Bound states of a waveguide junction with three leads

← A →
· ↓ ·

The lettered column is 4 wide, and the row is 5 high. Each arrow continues its row or column to infinity. With hard walls, bound the eigenvalues λₙ of −∇² below the continuum.

Bounds are rounded outwards (lower ones down, upper ones up). Gaps and percentages come from the printed numbers.

The leads are 4 and 5 wide, so the continuum's edge is π²/25 = 0.3947842. Cutting off the leads and separating these pieces, with Neumann conditions on all sides that aren't entirely wall, can only lower any level that lies below the edge:

piece | size | hard on | levels/π²
A | 4×5 | top | 0 + (1/10)² = 1/100; too high: (1/4)² + (1/10)² = 29/400

With one value below 1/25, at most one level lies there. Hard walls around A give 41/400, too high to show binding.

Cut each lead off. A hard wall at the cut raises the levels. A Robin wall with the coefficient κ = √(t − ε), where t is that lead's threshold, can only lower any level that lies below the energy ε. With ε at the edge, finite elements (Lehmann–Goerisch from below, Ritz from above) bracket the count:

lead kept, in widths | Robin levels ≥ | hard levels ≤ | count | time
0 | 0.2220, 0.8387 | 1.012 | 0 to 1 | 0.2 s
1/2 | 0.3365, 0.5104 | 0.4253 | 0 to 1 | 0.2 s
3/2 | 0.3544, 0.4214 | 0.3625, 0.5015 | 1 | 0.3 s

Putting ε at the level gives the lower bound below, and trial tails that decay at the rate κ give the upper one. Binding is the edge minus the upper bound.

n | widest lead's κ | lower | upper | binding/edge | gap/binding
1 | 0.1921 | 0.357859 | 0.357867 | 9.35% | 0.022%

So exactly one level lies below the edge.